Seven quantum particles joined as a network of 9 bonds: bounds from springs

Seven distinguishable particles of mass 1, except that number 7 has mass 10, move in the three-dimensional continuum at zero total momentum. They are bonded along 16, 17, 23, 27, 37, 45, 47, 57, 67, and H = Σpᵢ²/2mᵢ + Σ_bonds v(r), with ħ = 1. Bound the ground-state energy E for v = −1/r and v = r.

Bounds are rounded outwards (lower ones down, upper ones up), and the constants in their formulas in the safe direction. Percentages come from the printed numbers.

If the kinetic energy is at least Σap², with each p conjugate to its bond, then E is at least the sum of the lowest levels e(a) of ap² + v. The naive split divides each particle's 1/2m equally among its bonds. Any springs kr²/2 on the bonds give a split that wastes nothing: if their ground state has ⟨r²⟩ = (3/2)D on a bond, then a = kD²/2 and p = Σₗ⟨rₗ·r⟩pₗ/⟨r²⟩ (optimized Hall–Post). In the tables D, a and e are rounded down in turn, and sums count each bond of a row. For k = 1 the normal modes' z = ω² solve (z − 1)²(5z − 8)(z − 3)³ = 0, and are 1, 1, 1.60, 3, 3, 3, so Σω = ΣD ≈ 8.461.
bonds | naive a | D | a
16, 23, 45 | 1/4 + 1/4 = 1/2 | 1.15470 | 0.66666
17, 27, 37, 47, 57, 67 | 1/4 + 1/120 = 31/120 | 0.83282 | 0.34679

For v = −1/r, scaling gives e(a) = −0.25/a. The best springs obey k ∝ 1/D^(3/2), solved by iteration (0.06 s) and rounded.
bond | naive e | e at k = 1 | tuned k | D | a | e
16 (×3) | −0.5000 | −0.3751 | 0.51 | 1.4071 | 0.5048 | −0.4953
17 (×6) | −0.9678 | −0.7209 | 1 | 0.8959 | 0.4013 | −0.6230
Summing over bonds gives E ≥ −7.3068 (naive), −5.4507 (k = 1) and −5.2239 (tuned k). Parabolas α + 0.169 kr²/2 that touch v lie above it, so envelope theory gives Σα + (3/2)Σω ≤ −6.9636 + 11.2931 × √0.169, and E ≤ −2.3210. A Gaussian with variances sD has ⟨H⟩ ≤ 2.8233/s − 7.0754/√s, so E ≤ −4.4328 at s = 0.637. Write it as exp(−ρ²/4s). Any function of this hyperradius ρ sees at most −0.62740∇² − 28.746/ρ in 18 dimensions, the operator that reproduces those terms, so E ≤ −4.5573.
Thus −5.2239 ≤ E ≤ −4.5573. Relative to the best upper bound, the three splits fall short by 60%, 20% and 15%, and the envelope misses by 49%. Tuning the springs closes 25% of the gap left at k = 1.

For v = r, scaling gives e(a) ≥ 2.3381 a^(1/3). The best springs obey k ∝ 1/√D, solved by iteration (0.05 s) and rounded.
bond | naive e | e at k = 1 | tuned k | D | a | e
16 (×3) | 1.855 | 2.0425 | 0.83 | 1.22627 | 0.62405 | 1.9980
17 (×6) | 1.489 | 1.6426 | 1 | 0.85072 | 0.36186 | 1.6661
Summing over bonds gives E ≥ 14.499 (naive), 15.9831 (k = 1) and 15.9906 (tuned k). Parabolas α + 0.851 kr²/2 that touch v lie above it, so envelope theory gives Σα + (3/2)Σω ≤ 5.649 + 12.237 × √0.851, and E ≤ 16.938. A Gaussian with variances sD has ⟨H⟩ ≤ 3.0592/s + 14.133 √s, so E ≤ 16.038 at s = 0.572. Functions of its hyperradius see at most −0.67983∇² + 3.3778 ρ in 18 dimensions, so E ≤ 16.028.
Thus 15.9906 ≤ E ≤ 16.028. Relative to the best upper bound, the three splits fall short by 9.5%, 0.28% and 0.23%, and the envelope misses by 5.7%. Tuning the springs closes 17% of the gap left at k = 1.